Building the Kantorovich potential of four electrons on 11 sites of a square lattice

A finite lattice model has four electrons, at most one per site. The sites are A (2,0), B (3,0), C (0,1), D (1,1), E (2,1), F (3,1), G (1,2), H (2,2), J (3,2), K (4,2), L (2,3):

      A B
  C D E F
    G H J K
      L

The Coulomb pair energy 100/r is rounded to w = 100, 71, 50, 45, 35, 33, 32, 24 at squared distances r² = 1, 2, 4, 5, 8, 9, 10, 17. The mean occupations are ρ = A 0.3, B 0.2, C 0.3, D 0.6, E 0.3, F 0.3, G 0.6, H 0.2, J 0.4, K 0.6, L 0.2. A plan is a mixture of configurations (lists of occupied sites) with these means, and V is the least mean repulsion of any plan. No quantum state with these occupations has less.

The pair energies are
    B  C   D   E   F   G   H   J   K   L
A 100 45  71 100  71  45  50  45  35  33
B     32  45  71 100  35  45  50  45  32
C        100  50  33  71  45  32  24  35
D            100  50 100  71  45  32  45
E                100  71 100  71  45  50
F                     45  71 100  71  45
G                        100  50  33  71
H                            100  50 100
J                                100  71
K                                     45

Given any potential u on the sites, call a configuration's repulsion minus its sum of u its net energy. If c is the lowest of the 330 net energies, averaging gives V ≥ c + Σ u_i ρ_i. Start from the Hartree potential Σ_{j≠i} w_ij ρ_j, rounded: u = A 210, B 201, C 191, D 226, E 277, F 244, G 211, H 281, J 236, K 160, L 200. The lowest is ACFH, with c = 315 − 210 − 191 − 244 − 281 = −611, so V ≥ −611 + 865.6 = 254.6.

If every lowest configuration has at most k electrons in a set S, but ρ(S) > k, raising u on S by δ gains δ(ρ(S) − k), until a fuller configuration ties. Each step scans many sets for an S with a large gain. It lists the configurations that are lowest, then one that ties with them soonest and its present net energy. A site written twice counts double, and is raised by 2δ.
1. S = ABDEFGK has ρ = 2.9 but gets 2 from ACFH. BDHK has 3 there, at 288 − 201 − 226 − 281 − 160 = −580, so δ = 31. Now u = (241, 232, 191, 257, 308, 275, 242, 281, 236, 191, 200), c = −673, V ≥ 282.5.
2. S = CDGJKL has ρ = 2.7 but gets at most 2 from ACFH, BDHK, BEGK. BDGJ has 3 there, at 325 − 232 − 257 − 242 − 236 = −642, so δ = 31. Now u = (241, 232, 222, 288, 308, 275, 273, 281, 267, 222, 231), c = −735, V ≥ 304.2.
3. S = ACFHJ has ρ = 1.5 but gets at most 1 from BDGJ, BDHK, BEGK. ACHK has 3 there, at 249 − 241 − 222 − 281 − 222 = −717, so δ = 18/2 = 9. Now u = (250, 232, 231, 288, 308, 284, 273, 290, 276, 222, 231), c = −744, V ≥ 308.7.
4. S = ADEFGK has ρ = 2.7 but gets 2 from ACHK, BDGJ, BDHK. ADHK has 3 there, at 309 − 250 − 288 − 290 − 222 = −741, so δ = 3. Now u = (253, 232, 231, 291, 311, 287, 276, 290, 276, 225, 231), c = −750, V ≥ 310.8.
5. S = AFGJKL has ρ = 2.4 but gets at most 2 from ACHK, ADHK, BDGJ, BDHK. ACGJ has 3 there, at 288 − 253 − 231 − 276 − 276 = −748, so δ = 2. Now u = (255, 232, 231, 291, 311, 289, 278, 290, 278, 227, 233), c = −754, V ≥ 311.6.
6. S = EFHJL has ρ = 1.4 but gets 1 from ACGJ, ACHK, ADHK, BDGJ, DFGK. ADFL has 2 there, at 315 − 255 − 291 − 289 − 233 = −753, so δ = 1. Now u = (255, 232, 231, 291, 312, 290, 278, 291, 279, 227, 234), c = −755, V ≥ 312.
7. S = ABEFJK has ρ = 2.1 but gets 2 from ACGJ, ACHK, ADFL, ADHK, BDGJ, CEGJ, CEKL, DFGK. BEGJ has 3 there, at 348 − 232 − 312 − 278 − 279 = −753, so δ = 2. Now u = (257, 234, 231, 291, 314, 292, 278, 291, 281, 229, 234), c = −759, V ≥ 312.2.
8. S = FHJJKL has ρ = 2.1 but gets 2 from ACGJ, ACHK, ADFL, ADHK, BDGJ, BEGJ, CEGJ, CEKL, DFGK. DFHK has 3 there, at 345 − 291 − 292 − 291 − 229 = −758, so δ = 1. Now u = (257, 234, 231, 291, 314, 293, 278, 292, 283, 230, 235), c = −761, V ≥ 312.3.

The lowest configurations can now be mixed into ρ, and such a plan attains the bound:
probability | configuration | repulsion | sum of u
0.2 | ADHK | 71 + 50 + 35 + 71 + 32 + 50 = 309 | 1070
0.2 | DFGK | 50 + 100 + 32 + 45 + 71 + 33 = 331 | 1092
0.1 | ACGJ | 45 + 45 + 45 + 71 + 32 + 50 = 288 | 1049
0.1 | BDGJ | 45 + 35 + 50 + 100 + 45 + 50 = 325 | 1086
0.1 | BEGJ | 71 + 35 + 50 + 71 + 71 + 50 = 348 | 1109
0.1 | CEGJ | 50 + 71 + 32 + 71 + 71 + 50 = 345 | 1106
0.1 | CEKL | 50 + 24 + 35 + 45 + 50 + 45 = 249 | 1010
0.1 | DFKL | 50 + 32 + 45 + 71 + 45 + 45 = 288 | 1049
Hence V = 0.2·309 + 0.2·331 + 0.1·288 + 0.1·325 + 0.1·348 + 0.1·345 + 0.1·249 + 0.1·288 = 312.3, which is 120.13 below the mean field, Σ_{i<j} w_ij ρ_i ρ_j = 432.43. Relative to that 120.13, the gap was 48% initially, 6.7% after step 2, 1.2% after step 4, 0.25% after step 6 and 0.083% after step 7.

An error in the potential leaves the bound valid, at this price:
change | a lowest configuration | change in c | change in Σ u_i ρ_i | loss
u_D + 5 | ADFL | −5 | 3 | 2
u_D − 5 | ACGJ | 0 | −3 | 3
u_K + 5 | ACHK | −5 | 3 | 2
u_K − 5 | ACGJ | 0 | −3 | 3
u_A + 5 | ACGJ | −5 | 1.5 | 3.5
u_A − 5 | BDGJ | 0 | −1.5 | 1.5
u_E + 5 | BEGJ | −5 | 1.5 | 3.5
u_E − 5 | ACGJ | 0 | −1.5 | 1.5